Bottom of the lowest band, from local energies, in an orthorhombic lattice with space group Pmn2₁

A particle in the infinite continuum has H = −∇² + V, where

V = 1.5 C₁ − 2 C₂ + 1.5 C₃ + 2 C₄
C₁ = cos y
C₂ = cos x sin y
C₃ = cos x cos z
C₄ = sin y sin z

The coordinates are the phases bᵢ·r of the cell's reciprocal basis, so ∇² = ∂x² + 1.5∂y² + 2∂z², with energies in units of ħ²b₁²/2m. Reciprocal vectors G = (h, j, l) have integer entries, and |G|² = h² + 1.5j² + 2l². Bound the least energy E₀, which is measured from V's mean.

Bounds are rounded outwards (lower ones down, upper ones up). Percentages come from the printed numbers.

Term by term V ≥ −(1.5×1 + 2×1 + 1.5×1 + 2×1) = −7, and subdividing the cell proves V ≥ v = −4.81. To improve on E₀ ≥ −4.81, write H = (∇ + ∇S)†·(∇ + ∇S) + ε, with S real and periodic. Here ε = V + ∇²S − |∇S|² is the local energy of exp(−S). The first term is nonnegative and annihilates exp(−S), so min ε ≤ E₀ ≤ max ε (Barta).

Build S from C₁, C₂, C₃ and C₄. Each symmetrized wave C below has −∇²C = tC, so its coefficient in ∇Cᵢ·∇Cⱼ is that in CᵢCⱼ times (tᵢ + tⱼ − t)/2.

wave | t | size at most
C₁ | 1.5 | 1
C₂ | 2.5 | 1
C₃ | 3 | 1
C₄ | 3.5 | 1
C₅ = cos x sin z | 3 | 1
C₆ = sin y cos z | 3.5 | 1
C₇ = cos 2x | 4 | 1
C₈ = cos x cos y cos z | 4.5 | 1
C₉ = cos 2y | 6 | 1
C₁₀ = cos x sin 2y | 7 | 1
C₁₁ = cos 2x sin y cos z | 7.5 | 1
C₁₂ = sin 2y sin z | 8 | 1
C₁₃ = cos 2z | 8 | 1
C₁₄ = cos x cos 2y sin z | 9 | 1
C₁₅ = cos 2x cos 2y | 10 | 1
C₁₆ = cos x sin y sin 2z | 10.5 | 1
C₁₇ = cos 2x cos 2z | 12 | 1
C₁₈ = cos 2y cos 2z | 14 | 1

C₁² = 1/2 + (1/2) C₉, so |∇C₁|² = 3/4 − (3/4) C₉
C₁C₂ = (1/2) C₁₀, so ∇C₁·∇C₂ = −(3/4) C₁₀
C₁C₃ = C₈, so ∇C₁·∇C₃ = 0
C₁C₄ = (1/2) C₁₂, so ∇C₁·∇C₄ = −(3/4) C₁₂
C₂² = 1/4 + (1/4) C₇ − (1/4) C₉ − (1/4) C₁₅, so |∇C₂|² = 5/8 + (1/8) C₇ + (1/8) C₉ + (5/8) C₁₅
C₂C₃ = (1/2) C₆ + (1/2) C₁₁, so ∇C₂·∇C₃ = (1/2) C₆ − (1/2) C₁₁
C₂C₄ = (1/2) C₅ − (1/2) C₁₄, so ∇C₂·∇C₄ = (3/4) C₅ + (3/4) C₁₄
C₃² = 1/4 + (1/4) C₇ + (1/4) C₁₃ + (1/4) C₁₇, so |∇C₃|² = 3/4 + (1/4) C₇ − (1/4) C₁₃ − (3/4) C₁₇
C₃C₄ = (1/2) C₁₆, so ∇C₃·∇C₄ = −C₁₆
C₄² = 1/4 − (1/4) C₉ − (1/4) C₁₃ + (1/4) C₁₈, so |∇C₄|² = 7/8 − (1/8) C₉ + (1/8) C₁₃ − (7/8) C₁₈

For S = s₁C₁ + s₂C₂ + s₃C₃ + s₄C₄, ε has mean −0.75 s₁² − 0.625 s₂² − 0.75 s₃² − 0.875 s₄², and its terms include C₁ times 1.5 − 1.5 s₁, C₂ times −2 − 2.5 s₂, C₃ times 1.5 − 3 s₃ and C₄ times 2 − 3.5 s₄.

The coefficients 1, −0.8, 0.5 and 4/7 would make ∇²S cancel V. Tuned for a term-by-term estimate, S = 0.21 C₁ + 0.46 C₃ + 0.57 C₄ gives
ε = −0.4760625 + 1.185 C₁ − 2 C₂ + 0.12 C₃ + 0.005 C₄ − 0.0529 C₇ + 0.0736875 C₉ + 0.17955 C₁₂ + 0.0122875 C₁₃ + 0.5244 C₁₆ + 0.1587 C₁₇ + 0.2842875 C₁₈.
The waves add up to at most 4.596 in size, so E₀ ≥ −5.08, which is no better than v.

Tuned for the true minimum, S = 0.46 C₁ − 0.42 C₂ + 0.32 C₃ + 0.4 C₄ gives
ε = −0.48575 + 0.81 C₁ − 0.95 C₂ + 0.54 C₃ + 0.6 C₄ + 0.252 C₅ + 0.1344 C₆ − 0.04765 C₇ + 0.15665 C₉ − 0.2898 C₁₀ − 0.1344 C₁₁ + 0.276 C₁₂ + 0.0056 C₁₃ + 0.252 C₁₄ − 0.11025 C₁₅ + 0.256 C₁₆ + 0.0768 C₁₇ + 0.14 C₁₈.
At (0, π/2, π), ε ≈ −2.13, and subdivision proves −2.15 ≤ ε ≤ 2.0 everywhere.

Since min ε is concave in S, it can be maximized numerically, and then proved by subdivision. The listed waves join S in order of their terms' sizes in the last ε above. The shortfall is measured from the upper end of −1.307 ≤ E₀ ≤ −1.306, which Ritz's method and a Schur complement give in 577 fully symmetric functions (the ground state is positive, so it has that symmetry).

waves in S | rounded coefficients of C₁, C₂, C₃, C₄ | E₀ ≥ | relative shortfall | time
C₁, C₂, C₃ and C₄ | 0.46, −0.42, 0.32, 0.40 | −2.15 | 65% | 0.1 s
+ C₁₀, C₁₂ | 0.58, −0.51, 0.32, 0.41 | −2.05 | 57% | 0.2 s
+ C₅, C₁₄, C₁₆ | 0.41, −0.53, 0.36, 0.36 | −1.87 | 43% | 0.3 s
+ C₆, C₉, C₁₁, C₁₅, C₁₈ | 0.59, −0.62, 0.40, 0.43 | −1.60 | 23% | 1.1 s
+ C₇, C₈, C₁₃, C₁₇ | 0.59, −0.62, 0.42, 0.44 | −1.52 | 16% | 3.5 s
+ 18 more from the previous row's ε | 0.65, −0.69, 0.43, 0.45 | −1.47 | 13% | 1.1 s

Second-order perturbation theory gives −1.5²×(1/2)/1.5 − 2²×(1/4)/2.5 − 1.5²×(1/4)/3 − 2²×(1/4)/3.5 ≈ −1.623, which is provably too low, by about 24% of |E₀|.

Scale V by λ, and compare the first row's bound and relative shortfall with those of the Schur complement on the 7 functions of least t, which lowers λV among the rest to a floor proved afresh for each λ. Barta's bounds use the unrounded coefficients.

λ | E₀ at most | floor of λV | rounded coefficients in S | Barta | Schur
0.25 | −0.09907 | −1.21 | 0.20, −0.16, 0.11, 0.14 | −0.2476 (150%) | −0.09944 (0.37%)
1 | −1.306 | −4.81 | 0.46, −0.42, 0.32, 0.40 | −2.15 (65%) | −1.71 (31%)
4 | −11.0 | −19.3 | 0.92, −0.96, 0.76, 0.96 | −12.9 (17%) | −17.7 (61%)
16 | −59.7 | −76.9 | 1.8, −2.0, 1.7, 2.1 | −63.0 (5.5%) | −85.5 (43%)

Barta's bound is the higher only at λ = 4 and 16.